Heat-bath dynamics of sequences of 4 letters with forbidden neighbours

Each site of an infinite chain holds one of a, b, c, d. There may be no string cc or dd. A configuration's weight has a factor 3 for each a, 2 for each b and 3 for each d. At rate 1 each site is redrawn given all the others. Bound the generator's gap Δ in equilibrium.

All bounds are rounded outwards (lower ones down, upper ones up). The percentage width comes from the printed bounds, as does the percentage after “at least”, which is rounded down.

Minus the generator is H = Σhᵢ, with projectors hᵢ = 1 − (conditional average over site i). In each context, with a dot for that site, the odds of a:b:c:d are
3:2:1:3 in a·a a·b b·a b·b
3:2:0:3 in a·c b·c c·a c·b c·c
3:2:1:0 in a·d b·d d·a d·b d·d
3:2:0:0 in c·d d·c
The moves connect all fillings of 2 or more sites, so only constants are invariant.

Path coupling gives Δ ≥ κ if a one-site difference between two copies always heals faster, by κ, than it spreads. The same update rule extends to forbidden configurations, so the copies may pass through those. The difference heals at rate 1, and spreads at the total variation by which it shifts a neighbour's law. When the site beyond is a, b, c, d, that is:
difference | either side | worst total
a/b | 0, 0, 0, 0 | 0
a/c | 1/9, 1/9, 0, 1/6 | 1/3
a/d | 1/3, 1/3, 3/8, 0 | 3/4
b/c | 1/9, 1/9, 0, 1/6 | 1/3
b/d | 1/3, 1/3, 3/8, 0 | 3/4
c/d | 3/8, 3/8, 3/8, 1/6 | 3/4
So κ = 1 − 3/4 = 1/4.

H² is H plus anticommutators, and only nearby ones can be negative. They obey {hᵢ,hⱼ} ≥ −c(hᵢ + hⱼ), with c the largest canonical correlation below 1 between the two sites, given the rest. The leading cases, one for each nonzero value:
context | joint weights | c²
a··a | [[9,6,3,9], [6,4,2,6], [3,2,0,3], [9,6,3,0]] | 20736x² − 2656x + 25 = 0, x = 0.118
a··c | [[9,6,0,9], [6,4,0,6], [3,2,0,3], [9,6,0,0]] | 1/8
a··d | [[9,6,3,0], [6,4,2,0], [3,2,0,0], [9,6,3,0]] | 1/54
c··c | [[9,6,0,9], [6,4,0,6], [0,0,0,0], [9,6,0,0]] | 9/64
d··d | [[9,6,3,0], [6,4,2,0], [3,2,0,0], [0,0,0,0]] | 1/36
So c ≤ 3/8: H² ≥ (1 − 2c)H gives Δ ≥ 1/4.

The transfer matrix on a, b, c, d is [[3,2,1,3], [3,2,1,3], [3,2,0,3], [3,2,1,0]]. From x(x³ − 5x² − 23x − 15) = 0 its top eigenvalue is 8.077, with left vector (1, 0.6667, 0.2966, 0.7292) and right (1, 1, 0.8898, 0.7292). Unrounded, these give P(aa) = 0.15084, P(ab) = 0.10056, P(ac) = 0.04474, P(ad) = 0.10999, P(ba) = 0.10056, P(bb) = 0.06704, P(bc) = 0.02983, P(bd) = 0.07332, P(ca) = 0.04474, P(cb) = 0.02983, P(cd) = 0.03262, P(da) = 0.10999, P(db) = 0.07332, P(dc) = 0.03262.

Upper bounds. A test function Σₓe^(ikx)uₓ gives Δ ≤ f/S, its Dirichlet form over its variance, per site. Below, [w] is 1 where the string w occurs and 0 elsewhere. For u = [d] at k = π, f sums probability × rate × |change|² over one direction of each move that contributes: a(d→a)a 0.0560 × 1/3 × 1; a(d→a)b 0.0373 × 1/3 × 1; a(d→a)c 0.0166 × 3/8 × 1; a(d→b)a 0.0560 × 2/9 × 1; a(d→b)b 0.0373 × 2/9 × 1; a(d→b)c 0.0166 × 1/4 × 1; a(d→c)a 0.0560 × 1/9 × 1; a(d→c)b 0.0373 × 1/9 × 1; b(d→a)a 0.0373 × 1/3 × 1; b(d→a)b 0.0249 × 1/3 × 1; b(d→a)c 0.0111 × 3/8 × 1; b(d→b)a 0.0373 × 2/9 × 1; b(d→b)b 0.0249 × 2/9 × 1; b(d→b)c 0.0111 × 1/4 × 1; b(d→c)a 0.0373 × 1/9 × 1; b(d→c)b 0.0249 × 1/9 × 1; c(d→a) 0.0326 × 3/8 × 1; c(d→b) 0.0326 × 1/4 × 1. S is the Fourier sum of the covariances at all distances, and both come from unrounded values. The best few distinct bounds from each length of string, with k the best multiple of π/2 or π/3 for each u:
u | mean | covariance at distance 0, 1, … | k | S | f | Δ ≤
[d] | 0.216 | 0.169, −0.0466, 0.0129 | π | 0.298 | 0.141 | 0.474
[a] − [d] | 0.190 | 0.586, −0.105, 0.0281 | π | 0.874 | 0.525 | 0.601
[b] − [d] | 0.0548 | 0.484, −0.0826, 0.0223 | π | 0.7106 | 0.4351 | 0.613
[c] − [d] | −0.109 | 0.311, −0.0771, 0.0205 | π | 0.522 | 0.268 | 0.514
[ad] | 0.110 | 0.0979, −0.0121, 0.00307 | π | 0.1305 | 0.1264 | 0.969
[bd] | 0.0733 | 0.0679, −0.00538, 0.00137 | π | 0.0825 | 0.0968 | 1.18
Optimizing u on 2, 3, 4, 5 sites (10, 36, 128, 456 parameters, 0.8 s) gives Δ ≤ 0.470, 0.462, 0.462, 0.462 at k = π.

Lower bounds. Let εₘ be the least nonzero level of m consecutive terms with the worst fixed boundary. Terms more than 1 apart commute, so their products are ≥ 0, and ‖h‖ ≤ 1. Squaring the block and adding its translates, as Knabe did, then gives Δ ≥ (mεₘ − 1)/(m − 1). Gosset and Mozgunov's weights j(m + 1 − j) on the terms give (25/21)(ε₄ − 1/5) at m = 4. A semidefinite program also finds a γ for which H² − γH splits into positive m-term pieces and positive distant products, so Δ ≥ γ.
m | largest matrix | εₘ ≥ | that boundary | Knabe | Gosset–Mozgunov | unknowns in the program | γ | seconds
2 | 14 | 5/8 | c…c | 1/4 | 1/4 | 56 | 0.306 | 0.06
3 | 50 | 0.5705 | c…c | 0.355 | 0.375 | 932 | 0.449 | 0.5
4 | 178 | 0.5351 | c…c | 0.380 | 0.398 | – | not run | 0.1

So 0.449 ≤ Δ ≤ 0.462, a width of 2.8% of the upper bound. The level ε₄ exceeds Δ by at least 15%.